Sharing the kinetic energy among the terms of the potential 10 ln r + r³

In the continuum in three dimensions, H = −∇² + V(r) (ħ = 1, mass ½), with V(r) = 10 ln r + r³. Bound the lowest level E for ℓ = 0, ℓ = 4 and ℓ = 6 by splitting H into two one-term problems. Errors, in brackets, are relative to the kinetic energy.

Bounds are rounded outwards (lower ones down, upper ones up), and the scaled levels ε are rounded down. Errors come from the printed numbers.

Give each term a share x of T = −∇². The lowest level of a sum is at least the sum of the lowest levels, which by scaling are 10[ε − ½ ln(10/x)] for 10 ln r and x^(3/5) ε for r³. Each ε is the level for coefficients of unit size. It depends on λ, where the centrifugal term is (λ² − ¼)/r². Validated node counts bound ε from below. The best shares make ⟨T⟩ equal in the pieces' own ground states. Next, λ²/r² can have its own shares y, so that a piece's kinetic part is proportional to x(−d²/dr² − 1/(4r²)) + yλ²/r², and its own λ is λ√(y/x). The best y make the pieces agree on ⟨1/r²⟩ too. Moments are uncertified, as is a piece's slack, which is its energy in the true state minus its lowest level. Errors are measured from the middle of the true level's interval.

For ℓ = 0, λ = 0.5, and the true level has −0.677959 < E < −0.677958, ⟨T⟩ ≈ 5.53 and ⟨1/r²⟩ ≈ 8.78. With ε = 1.04433 and 3.45056, equal shares give −4.535 + 2.277, or E ≥ −2.26 (29%), and ⟨T⟩ ≈ 10.0 and 2.73. Shares 0.9123 and 0.0877 give −1.5286 + 0.8011, or E ≥ −0.728 (0.90%), with ⟨T⟩ ≈ 5.48 and 5.48, and ⟨1/r²⟩ ≈ 8.91 and 6.90. With both kinds of share:
term | x | y | own λ | ε | level | ⟨1/r²⟩ | share of slack
10 ln r | 0.89 | 0.945 | 0.51522 | 1.05662 | −1.5294 | 8.76 | 19%
r³ | 0.11 | 0.055 | 0.35355 | 3.07193 | 0.8170 | 8.76 | 81%
This sums to E ≥ −0.713 (0.63%), so y removes 30% of the error. The radial function exp(−½(r/b)²) has ⟨H⟩ ≈ 1.5/b² + 0.18245 + 10 ln b + 2.25676b³. At b = 0.523 that is 5.484 − 6.299 + 0.323, so E ≤ −0.49 (3.4%). The radial function exp(−½(r/b)^1.5) has ⟨H⟩ ≈ 0.8463237/b² + 2.818562 + 10 ln b + 6b³. At b = 0.391 that is 5.535833 − 6.571915 + 0.358659, so E ≤ −0.67742 (0.0097%).

For ℓ = 4, λ = 4.5, and the true level has 20.40986 < E < 20.40987, ⟨T⟩ ≈ 11.7 and ⟨1/r²⟩ ≈ 0.476. With ε = 2.49711 and 15.5358, equal shares give 9.992 + 10.250, or E ≥ 20.24 (1.5%), and ⟨T⟩ ≈ 10.0 and 12.3. Shares 0.429 and 0.571 give 9.2267 + 11.0998, or E ≥ 20.326 (0.72%), with ⟨T⟩ ≈ 11.7 and 11.7, and ⟨1/r²⟩ ≈ 0.497 and 0.462. With both kinds of share:
term | x | y | own λ | ε | level | ⟨1/r²⟩
10 ln r | 0.26 | 0.463 | 6.0050 | 2.7508 | 9.25971 | 0.477
r³ | 0.74 | 0.537 | 3.8334 | 13.3469 | 11.14088 | 0.477
This sums to E ≥ 20.4005 (0.080%), so y removes 89% of the error. The radial function r⁴ exp(−½(r/b)^1.9) has ⟨H⟩ ≈ 4.743793/b² + 8.77473 + 10 ln b + 17.2373b³. At b = 0.637 that is 11.69087 + 4.26487 + 4.45541, so E ≤ 20.4112 (0.011%).

For ℓ = 6, λ = 6.5, and the true level has 28.853439 < E < 28.853440, ⟨T⟩ ≈ 15.7 and ⟨1/r²⟩ ≈ 0.322. With ε = 2.82191 and 22.4001, equal shares give 13.240 + 14.779, or E ≥ 28.01 (5.4%), and ⟨T⟩ ≈ 10.0 and 17.7. Shares 0.319 and 0.681 give 10.9934 + 17.7885, or E ≥ 28.781 (0.46%), with ⟨T⟩ ≈ 15.7 and 15.7, and ⟨1/r²⟩ ≈ 0.334 and 0.317. With both kinds of share:
term | x | y | own λ | ε | level | ⟨1/r²⟩
10 ln r | 0.17 | 0.341 | 9.2059 | 3.14056 | 11.03289 | 0.322
r³ | 0.83 | 0.659 | 5.7918 | 19.9227 | 17.81538 | 0.322
This sums to E ≥ 28.8482 (0.033%), so y removes 93% of the error. The radial function r⁶ exp(−½(r/b)²) has ⟨H⟩ ≈ 7.5/b² + 9.7337874 + 10 ln b + 21.547045b³. At b = 0.691 that is 15.707431 + 6.037633 + 7.109218, so E ≤ 28.85429 (0.0054%).